Slicing a valley into transverse oscillators

(a) A particle in two dimensions has H = −∇² + V with V = 2x⁴ − x²/2 + (x⁴ + 2)²y² (ħ²/2m = 1). E₀ is its lowest energy. Bound E₀ from below by solving for y at fixed x, and from above by a trial state.
(b) As in (a), with V = 2x⁴ − x²/2 + (3x⁴ + 2)²y².
(c) As in (a), with V = 2x⁴ − x²/2 + (4x⁴ + 2)²y².

Bounds are rounded outwards (lower ones down, upper ones up). Gaps and percentages come from the rounded numbers as printed.

(a) At fixed x the y oscillator has energy at least x⁴ + 2. So E₀ is at least the lowest level of a particle on the line, for which now V = 3x⁴ − x²/2 + 2. Its ground state is even, so work on x > 0. For real W(x), integrating ‖ψ′ + Wψ‖² by parts gives H = A†A + U, with A = d/dx + W and U = V + W′ − W² (W(0) = 0 leaves no boundary term). As A†A ≥ 0, E₀ ≥ inf U, and a number lies under U if the difference can be written with no negative term.

With W = ax, U = 3x⁴ − (a² + 1/2)x² + a + 2, and inf U is largest near a = 1.33. For W = 3x/2,
  W′ = 3/2 and W² = 9x²/4
  U = 3x⁴ − 11x²/4 + 7/2
  U − 17/6 = 3x⁴ − 11x²/4 + 2/3 = 3(x² − 11/24)² + 7/192 ≥ 0
so E₀ ≥ 17/6 > 2.83.

With W = bx² + ax, U = (3 − b²)x⁴ − 2abx³ − (a² + 1/2)x² + 2bx + a + 2, and inf U is largest near a = 1.22 and b = 0.661. For W = 3x²/5 + 6x/5,
  W′ = 6x/5 + 6/5 and W² = 9x⁴/25 + 36x³/25 + 36x²/25
  U = 66x⁴/25 − 36x³/25 − 97x²/50 + 6x/5 + 16/5
  U − 16/5 = 66x⁴/25 − 36x³/25 − 97x²/50 + 6x/5 = (66/25)x²(x − 2/3)² + (52/25)x(x − 3/4)² + x²/150 + 3x/100 ≥ 0
so E₀ ≥ 16/5 = 3.2.

Upper bound, in the plane. Under ψ², let x and y be independent Gaussians with variances α and β, and means 0. The Gaussian has ⟨H⟩ = 1/(4α) + 1/(4β) + 6α² − α/2 + β(105α⁴ + 12α² + 4), and α = 1/4 and β = 5/24 give E₀ ≤ 1 + 6/5 + 1/4 + 6605/6144 < 3.53.

So 3.20 ≤ E₀ ≤ 3.53, a gap of 9.6% of the zero-point energy (3.45). Numerically (uncertified) E₀ ≈ 3.420. On the same scale the lower bounds 2.83 and 3.20 miss it by 17% and 6.4%, and the upper by 3.2%. The problem on the line has its level near 3.401, so slicing causes 8.6% of the best lower bound's miss.

(b) At fixed x the y oscillator has energy at least 3x⁴ + 2. So E₀ is at least the lowest level of a particle on the line, for which now V = 5x⁴ − x²/2 + 2.

With W = ax, U = 5x⁴ − (a² + 1/2)x² + a + 2, and inf U is largest near a = 1.61. For W = 3x/2,
  W′ = 3/2 and W² = 9x²/4
  U = 5x⁴ − 11x²/4 + 7/2
  U − 78/25 = 5x⁴ − 11x²/4 + 19/50 = 5(x² − 11/40)² + 3/1600 ≥ 0
so E₀ ≥ 78/25 = 3.12.

With W = bx² + ax, U = (5 − b²)x⁴ − 2abx³ − (a² + 1/2)x² + 2bx + a + 2, and inf U is largest near a = 1.50 and b = 0.835. For W = 3x²/4 + 3x/2,
  W′ = 3x/2 + 3/2 and W² = 9x⁴/16 + 9x³/4 + 9x²/4
  U = 71x⁴/16 − 9x³/4 − 11x²/4 + 3x/2 + 7/2
  U − 280/81 = 71x⁴/16 − 9x³/4 − 11x²/4 + 3x/2 + 7/162 = (x − 2/3)²(71x²/16 + 11x/3 + 7/72) + 5x²/72 ≥ 0
so E₀ ≥ 280/81 > 3.45.

Upper bound, in the plane. The Gaussian has ⟨H⟩ = 1/(4α) + 1/(4β) + 6α² − α/2 + β(945α⁴ + 36α² + 4), and α = 1/6 and β = 1/4 give E₀ ≤ 3/2 + 1 + 1/12 + 275/192 = 257/64 < 4.02.

So 3.45 ≤ E₀ ≤ 4.02, a gap of 15% of the zero-point energy (3.80). Numerically (uncertified) E₀ ≈ 3.766. On the same scale the lower bounds 3.12 and 3.45 miss it by 17% and 8.3%, and the upper by 6.7%. The problem on the line has its level near 3.706, so slicing causes 19% of the best lower bound's miss.

(c) At fixed x the y oscillator has energy at least 4x⁴ + 2. So E₀ is at least the lowest level of a particle on the line, for which now V = 6x⁴ − x²/2 + 2.

With W = ax, U = 6x⁴ − (a² + 1/2)x² + a + 2, and inf U is largest near a = 1.73. For W = 2x,
  W′ = 2 and W² = 4x²
  U = 6x⁴ − 9x²/2 + 4
  U − 101/32 = 6x⁴ − 9x²/2 + 27/32 = 6(x² − 3/8)² ≥ 0
so E₀ ≥ 101/32 > 3.15.

With W = bx² + ax, U = (6 − b²)x⁴ − 2abx³ − (a² + 1/2)x² + 2bx + a + 2, and inf U is largest near a = 1.61 and b = 0.909. For W = x² + 8x/5,
  W′ = 2x + 8/5 and W² = x⁴ + 16x³/5 + 64x²/25
  U = 5x⁴ − 16x³/5 − 153x²/50 + 2x + 18/5
  U − 18/5 = 5x⁴ − 16x³/5 − 153x²/50 + 2x = 5x²(x − 7/10)² + (19/5)x(x − 29/40)² + 21x/8000 ≥ 0
so E₀ ≥ 18/5 = 3.6.

Upper bound, in the plane. The Gaussian has ⟨H⟩ = 1/(4α) + 1/(4β) + 6α² − α/2 + β(1680α⁴ + 48α² + 4), and α = 1/6 and β = 1/6 give E₀ ≤ 3/2 + 3/2 + 1/12 + 179/162 = 1357/324 < 4.19.

So 3.60 ≤ E₀ ≤ 4.19, a gap of 15% of the zero-point energy (3.93). Numerically (uncertified) E₀ ≈ 3.903. On the same scale the lower bounds 3.15 and 3.60 miss it by 19% and 7.7%, and the upper by 7.3%. The problem on the line has its level near 3.826, so slicing causes 25% of the best lower bound's miss.